The magnetization curve of the spin-½ Heisenberg four-leg tube

Each cell n ∈ ℤ has spins aₙ, bₙ, cₙ and dₙ of length ½ (ħ = 1), and

H = H₀ − h Sᶻ_total, with H₀ = Σₙ [aₙ·aₙ₊₁ + bₙ·bₙ₊₁ + cₙ·cₙ₊₁ + dₙ·dₙ₊₁ + aₙ·bₙ + aₙ·cₙ + bₙ·dₙ + cₙ·dₙ].

Bound M, the ground state's Sᶻ per cell, for h ≥ 0.

Bounds on energies, M and h are rounded outwards (lower ones down, upper ones up). Widths come from the printed bounds.

Let e(h) be the ground-state energy per cell. At h = 2.8, the translates of

K = a₁·a₂ + b₁·b₂ + c₁·c₂ + d₁·d₂ + 0.5 a₁·b₁ + 0.5 a₂·b₂ + 0.5 a₁·c₁ + 0.5 a₂·c₂ + 0.5 b₁·d₁ + 0.5 b₂·d₂ + 0.5 c₁·d₁ + 0.5 c₂·d₂ − 1.4 aᶻ₁ − 1.4 aᶻ₂ − 1.4 bᶻ₁ − 1.4 bᶻ₂ − 1.4 cᶻ₁ − 1.4 cᶻ₂ − 1.4 dᶻ₁ − 1.4 dᶻ₂

add up to H. The lowest sectors of K begin at −4.181 for total Sᶻ = 1 (56 states), −4.454 for 2 (28), −4.2 for 3 (8) and −3.6 for 4 (1). So e(2.8) ≥ −4.454.

Below, L ≤ e comes in the same way from clusters of up to eleven spins, with optimized weights. These are separate certificates, which are not printed, and L(2.8) = −4.304 improves on the bound from K. A matrix-product state with ⟨H₀⟩ ≤ ε and magnetization m (both rounded safely) gives e ≤ U = ε − hm, rounded up. Reversing all spins shows that M ≥ 0 for h > 0. A ground state at h is a trial state at h′, so (h′ − h)M ≤ U(h) − L(h′), and the best h′ on each side gives the last column. A cluster certificate proves M = 2 for h > 4.001.

h | ε | m | U | L | proved M
0 | −2.7228 | 0 | −2.7228 | −2.988 | within ±0.38
0.4 | −2.6996 | 0.0901 | −2.7356 | −3.01 | 0 to 0.53
0.8 | −2.6048 | 0.2475 | −2.8028 | −3.074 | 0 to 0.66
1.2 | −2.4343 | 0.4176 | −2.9354 | −3.175 | 0 to 0.83
1.6 | −2.186 | 0.5949 | −3.1378 | −3.366 | 0.10 to 0.98
2 | −1.8567 | 0.7777 | −3.4121 | −3.592 | 0.29 to 1.12
2.4 | −1.4414 | 0.9664 | −3.7607 | −3.925 | 0.49 to 1.30
2.8 | −0.9305 | 1.1626 | −4.1857 | −4.304 | 0.74 to 1.46
3.2 | −0.2818 | 1.3786 | −4.6933 | −4.793 | 0.97 to 1.64
3.6 | 0.5455 | 1.6216 | −5.2922 | −5.347 | 1.24 to 1.77
4 | 2.00001 | 2 | −5.99999 | −6.00001 | 1.63 to 2
4.4 | 2 | 2 | −6.8 | −6.8 | 2

The trial magnetization rises at every step of this grid until it saturates.

At h = 2, the rows 1.2 and 2.8 give (−3.175 + 3.4121)/0.8 ≤ M ≤ (−3.4121 + 4.304)/0.8. That interval depends on the cluster (a run of sites in the order a₁, b₁, c₁, d₁, a₂, …) as follows.

best of up to three clusters of each length, by the sum of both L | L(1.2) | L(2.8) | M(2) | width, as a part of saturation | time
a₁…d₂ | −3.468 | −4.454 | 0 to 1.31 | 66% | 0.06 s
a₁…a₃ | −3.386 | −4.399 | 0.03 to 1.24 | 61% | 0.2 s
a₁…b₃ | −3.281 | −4.347 | 0.16 to 1.17 | 51% | 0.6 s
first table (up to 11 spins) | −3.175 | −4.304 | 0.29 to 1.12 | 42% | 1 s

The rounded table can't prove an exactly flat plateau, but it limits how wide one can be. A state of magnetization M has ⟨H₀⟩ ≥ L + hM for every row of the first table. To be a ground state it must lie at or below every trial energy, which is possible only between the fields listed here for chosen values of M.

M | ⟨H₀⟩ ≥ | lowest h | highest h
0 | −2.988 | 0 | (−2.4343 + 2.988)/0.4176 ≤ 1.33
1 | −1.504 | (−1.504 + 2.186)/(1 − 0.5949) ≥ 1.68 | (−0.2818 + 1.504)/(1.3786 − 1) ≤ 3.23